Moment hierarchy for the spin-1/2 XY model in a field on the square-hexagon-dodecagon lattice with the short diagonals of its dodecagons, J = (1, 1, 1, 1), h = 1

Spins 1/2 with Pauli matrices X, Y, Z sit on the infinite square-hexagon-dodecagon lattice with the short diagonals of its dodecagons. Its 2D cell has twelve sites (A1 to A12), and A9(1,0) is A9 shifted by (1,0) cells. Each cell's 30 bonds form four symmetry classes:
class 1, J₁ = 1: A1–A9(1,0), A2–A12(1,0), A3–A11(1,−1), A4–A10(0,1), A5–A6(−1,1), A7–A8(0,−1) (making dimers)
class 2, J₂ = 1: A1–A2, A3–A6, A4–A8, A5–A11, A7–A10, A9–A12 (making dimers)
class 3, J₃ = 1: A1–A3, A2–A8, A4–A11, A5–A12, A6–A7, A9–A10 (making dimers)
class 4, J₄ = 1: A1–A6, A1–A8, A2–A3, A2–A4, A3–A7, A4–A5, A5–A9, A6–A10, A7–A9, A8–A11, A10–A12, A11–A12 (short diagonals, making hexagons)
H = Σ J (XᵢXⱼ + YᵢYⱼ) − h Σ Zᵢ counts each bond once, with h = 1. Bound the ground-state energy per site, e.

Bounds and proved ranges are rounded outwards (lower ends down, upper ends up). Gaps and percentages come from the printed numbers.

Let t₁, t₂, t₃, t₄ be the means of ⟨XX + YY⟩ over each class and m that of ⟨Z⟩ over the sites. Then e = 0.5 t₁ + 0.5 t₂ + 0.5 t₃ + t₄ − m. Averaged over spin rotations about z, a bond has ⟨XX⟩ = ⟨YY⟩ = t/2. Squares give a first bound. Products are symmetrized, so that anticommuting strings cancel, and a string outside H is bounded by ±1.
Call A1 site 0 and A9(1,0), A2, A3, A6, A8 sites 1 to 5, with T₁ = X₀X₁+Y₀Y₁, T₂ = X₀X₂+Y₀Y₂, T₃ = X₀X₃+Y₀Y₃, T₄ = X₀X₄+X₀X₅+Y₀Y₄+Y₀Y₅ and T₅ = Z₀. For V = −3.2 − 0.5 T₁ − 0.44 T₂ − 0.44 T₃ − 0.47 T₄ + T₅,
  0 ≤ V² = 10.24 + 3.2 T₁ + 2.816 T₂ + 2.816 T₃ + 3.008 T₄ − 6.4 T₅ + 0.25 T₁² + 0.44 T₁T₂ + 0.44 T₁T₃ + 0.47 T₁T₄ − T₁T₅ + 0.1936 T₂² + 0.3872 T₂T₃ + 0.4136 T₂T₄ − 0.88 T₂T₅ + 0.1936 T₃² + 0.4136 T₃T₄ − 0.88 T₃T₅ + 0.2209 T₄² − 0.94 T₄T₅ + T₅².
On average T₁ = t₁, T₂ = t₂, T₃ = t₃, T₄ = 2t₄, T₅ = m, T₁² ≤ 4, T₁T₂ ≤ 2, T₁T₃ ≤ 2, T₁T₄ ≤ 4, T₁T₅ = 0, T₂² ≤ 4, T₂T₃ = t₄, T₂T₄ ≤ 2 + t₃, T₂T₅ = 0, T₃² ≤ 4, T₃T₄ ≤ 2 + t₂, T₃T₅ = 0, T₄² ≤ 12, T₄T₅ = 0 and T₅² = 1, so 3.2 t₁ + 3.2296 t₂ + 3.2296 t₃ + 6.4032 t₄ − 6.4 m ≥ −21.734.
Multiplying by 0.1548 gives e ≥ −3.36443 + R, with the remainder R = 0.00464 t₁ + 0.00006 t₂ + 0.00006 t₃ + 0.00879 t₄ − 0.00928 m (rounded away from zero). Since t₁ ≥ −2, t₂ ≥ −2, t₃ ≥ −2, t₄ ≥ −2 and m ≤ 1, R ≥ −0.03638. So e ≥ −3.4009.

Any state bounds e from above. These repeat a unit along the given cell vectors, perhaps with commuting or disjoint gates on top, so that interval arithmetic can evaluate them on the infinite lattice.
optimized unit | repeated by | e ≤
twelve unentangled spins | (1,0) (0,1) | −1.6666
twelve spins with 30 commuting gates exp(−iθSᶻSᶻ), one a bond, in local axes | (1,0) (0,1) | −1.8391
two 12-site clusters | (1,0) (1,−2) | −1.8123
two 12-site clusters joined by six 4-site gates | (1,0) (1,−2) | −1.8633

The matrix ⟨P†Q⟩ over any list of operators is positive semidefinite in every state. A ground state averaged over symmetries keeps its energy, so entries can be equated under translations and 12 point operations, and many vanish or coincide by spin symmetries and time reversal. Optimizing over the remaining entries, or moments, is a semidefinite program, whose dual certificate is verified in interval arithmetic. The list is centred on A1, with 1 included, and reach is the sum of an operator's sites' distances from the centre, in bonds. For example, with A1, A9(1,0), A2, A3 as sites 0 to 3, the matrix's real part includes
P \ Q | X₀ | X₁ | X₂ | iZ₀Y₂ | iZ₀Y₃
X₀ | 1 | (1/2)t₁ | (1/2)t₂ | (1/2)t₂ | (1/2)t₃
X₁ | (1/2)t₁ | 1 | ⟨X₁X₂⟩ | 0 | 0
X₂ | (1/2)t₂ | ⟨X₁X₂⟩ | 1 | −⟨Z₀Z₂⟩ | 0
iZ₀Y₂ | (1/2)t₂ | 0 | −⟨Z₀Z₂⟩ | 1 | (1/2)t₄
iZ₀Y₃ | (1/2)t₃ | 0 | 0 | (1/2)t₄ | 1

rung | operators added (how many) | moments | e ≥ | relative gap to −1.8633 | uncertified t₁, t₂, t₃, t₄, m | seconds
1 | X, Y, Z to reach 1 (18); H's own bond strings to reach 1 (10) | 40 | −2.4382 | 31% | −1.29, −0.44, −0.44, −1.09, 0.26 | <0.1
2 | X, Y, Z to reach 2 (51); H's own bond strings to reach 2 (16) | 152 | −2.3394 | 26% | −1.24, −0.33, −0.59, −1.00, 0.26 | <0.1
3 | other Pauli strings on bonds to reach 1 (35) | 281 | −2.0775 | 11% | −1.19, −0.02, −0.62, −0.93, 0.23 | <0.1
4 | products of spins two steps apart to reach 2 (162) | 1312 | −2.0422 | 9.6% | −1.19, −0.09, −0.51, −0.95, 0.20 | 1
5 | X, Y, Z to reach 3 (105); other Pauli strings on bonds to reach 2 (56); three-spin products to reach 2 (270) | 3964 | −1.9826 | 6.4% | −1.16, 0.02, −0.55, −0.92, 0.22 | 25
Three-spin products live on connected triples.

Starting from rung 4's −2.0422, each group of operators is either dropped or extended by one shell, and the extensions' gains were used to choose rung 5:
operators | e ≥ if dropped | next reach (how many) | moments | e ≥ if extended
X, Y, Z | −2.0695 | 3 (105) | 2062 | −2.0151
H's own bond strings | −2.0527 | 3 (44) | 1800 | −2.0359
other Pauli strings on bonds | −2.0688 | 2 (56) | 1447 | −2.0381
products of spins two steps apart | −2.0775 | 3 (270) | 2336 | −2.0347
three-spin products | absent | 2 (270) | 1602 | −2.0093
Dropping products of spins two steps apart costs most, 0.0353 or 20% of that rung's gap. Of the extensions that were run, that of three-spin products gains most, 0.0329 or 18% of that rung's gap.

Rung 5 raises the −3.4009 worked out above to −1.9826, with a separate certificate that isn't printed. So −1.9826 ≤ e ≤ −1.8633, which is 0.1967 to 0.3160 below the unentangled state's −1.6666. Diagonalizing 12 sites with periods (1,0) (0,1) gives an uncertified −1.9477. Minimizing and maximizing a mean under rung 4 and e ≤ −1.8633 bounds it too.
symmetry-averaged mean | rung 5, uncertified | best trial state | proved range
t₁ | −1.158 | −1.016 | −1.661 to −0.551
t₂ | 0.017 | 0.717 | −1.335 to 1.008
t₃ | −0.553 | −0.929 | not run
t₄ | −0.920 | −0.999 | not run
m | 0.215 | 0.250 | −0.070 to 0.497
XX on A1–A12(1,0) (2 steps) | −0.032 | not run | −0.554 to 0.569
XX on A1–A10(1,0) (2 steps) | 0.234 | not run | −0.322 to 0.564
XX on A1–A4(1,−1) (3 steps) | −0.255 | not run | −0.790 to 0.641
XX on A1–A6(0,1) (3 steps) | −0.289 | not run | not run
XX on A1–A2(0,−1) (4 steps) | 0.331 | not run | not run

At other values of h, rung 4 and a state with commuting gates, its repeating unit and angles chosen afresh for each row, give these bounds, beside some of the rung's uncertified means:
h | e ≥ | e ≤ | relative gap | m | XX on A1–A12(1,0)
0.25 | −1.9512 | −1.7237 | 13% | 0.05 | 0.06
0.5 | −1.9692 | −1.7465 | 13% | 0.10 | 0.05
0.75 | −1.9995 | −1.7847 | 12% | 0.15 | 0.03
1.25 | −2.0982 | −1.9103 | 9.8% | 0.25 | −0.002
1.5 | −2.1691 | −1.9995 | 8.5% | 0.32 | −0.02
2 | −2.3620 | −2.2367 | 5.6% | 0.46 | −0.04